The critical coupling of a finite-range well in three dimensions

(a) A particle in three dimensions has H = p² − λv, with ħ = 1, v = 1 + r⁴ for r < 1 and v = 0 beyond. Enclose the coupling λ₁ above which it has a negative level with angular momentum ℓ = 1.
(b) As in (a), with v = 1 + 2r⁴ in place of 1 + r⁴.

Bounds are rounded outwards (lower ones down, upper ones up), and β is rounded up. Gaps and percentages come from the rounded numbers as printed.

(a) Writing ψ = rYf(r), with Y a spherical harmonic, makes f a radial function in 5 dimensions, with ∇²f = f″ + 4f′/r and weight r⁴. At zero energy f ∝ 1/r³ outside, so f′(1) = −3f(1). Let G invert f ↦ −∇²f; here Grⁿ = ((n + 5)/3 − rⁿ⁺²)/((n + 2)(n + 5)). Then 1/λ₁ is the top eigenvalue of the positive Birman–Schwinger operator K = Gv. The trace of K is (Gv)(0) = 1/6 + 1/18 = 2/9, so λ₁ ≥ 9/2 = 4.5.

For f > 0 and g = Kf, −∇²g = vf, so Barta's inequality and the Rayleigh quotient of g give inf f/g ≤ λ₁ ≤ ∫vfg/∫vg². Integrals use ∫rⁿ = 1/(n + 5) with the weight.

With f = 1, vf = 1 + r⁴ and g = (1/270)h, where h = 60 − 27r² − 5r⁶.
  (60 − 27r² − 5r⁶)(f/g − 9/2) = 243r²/2 + 45r⁶/2 ≥ 0
  ∫vfh = 12 − 27/7 + 20/3 − 32/11 − 1/3 = 2672/231
  ∫vh² = 720 − 3240/7 + 481 − 3840/11 + 999/13 − 40 + 295/17 + 25/21 = 3241312/7293
So λ₁ ≥ 9/2 = 4.5 and λ₁ ≤ 270·(2672/231)/(3241312/7293) < 7.03.

By the trace, K's other eigenvalues are at most 2/9 − 709037/4982445 ≤ 0.08 = β. This f has ∫vf² = 1/5 + 1/9 = 14/45, and Temple's inequality for K gives λ₁ ≥ (∫vfg − β∫vf²)/(∫vg² − β∫vfg) = (1336/31185 − 0.08·(14/45))/(810328/132914925 − 0.08·(1336/31185)) > 6.72.

So 6.72 ≤ λ₁ ≤ 7.03, a gap of 4.4% of λ₁ itself. Numerically (uncertified) λ₁ ≈ 6.975. On the same scale the lower bounds 4.50, 4.50 and 6.72 miss it by 35%, 35% and 3.7%, and the upper by 0.79%.

(b) The trace of K is (Gv)(0) = 1/6 + 1/9 = 5/18, so λ₁ ≥ 18/5 = 3.6.

With f = 1, vf = 1 + 2r⁴ and g = (1/270)h, where h = 75 − 27r² − 10r⁶.
  (75 − 27r² − 10r⁶)(f/g − 18/5) = 486r²/5 + 36r⁶ ≥ 0
  ∫vfh = 15 − 27/7 + 50/3 − 64/11 − 4/3 = 4772/231
  ∫vh² = 1125 − 4050/7 + 1331 − 9600/11 + 1998/13 − 200 + 1180/17 + 200/21 = 52956692/51051
So λ₁ ≥ 18/5 = 3.6 and λ₁ ≤ 270·(4772/231)/(52956692/51051) < 5.377.

By the trace, K's other eigenvalues are at most 5/18 − 13239173/71186310 ≤ 0.092 = β. This f has ∫vf² = 1/5 + 2/9 = 19/45, and Temple's inequality for K gives λ₁ ≥ (∫vfg − β∫vf²)/(∫vg² − β∫vfg) = (2386/31185 − 0.092·(19/45))/(13239173/930404475 − 0.092·(2386/31185)) > 5.238.

So 5.238 ≤ λ₁ ≤ 5.377, a gap of 2.6% of λ₁ itself. Numerically (uncertified) λ₁ ≈ 5.3498. On the same scale the lower bounds 3.600, 3.600 and 5.238 miss it by 33%, 33% and 2.1%, and the upper by 0.51%.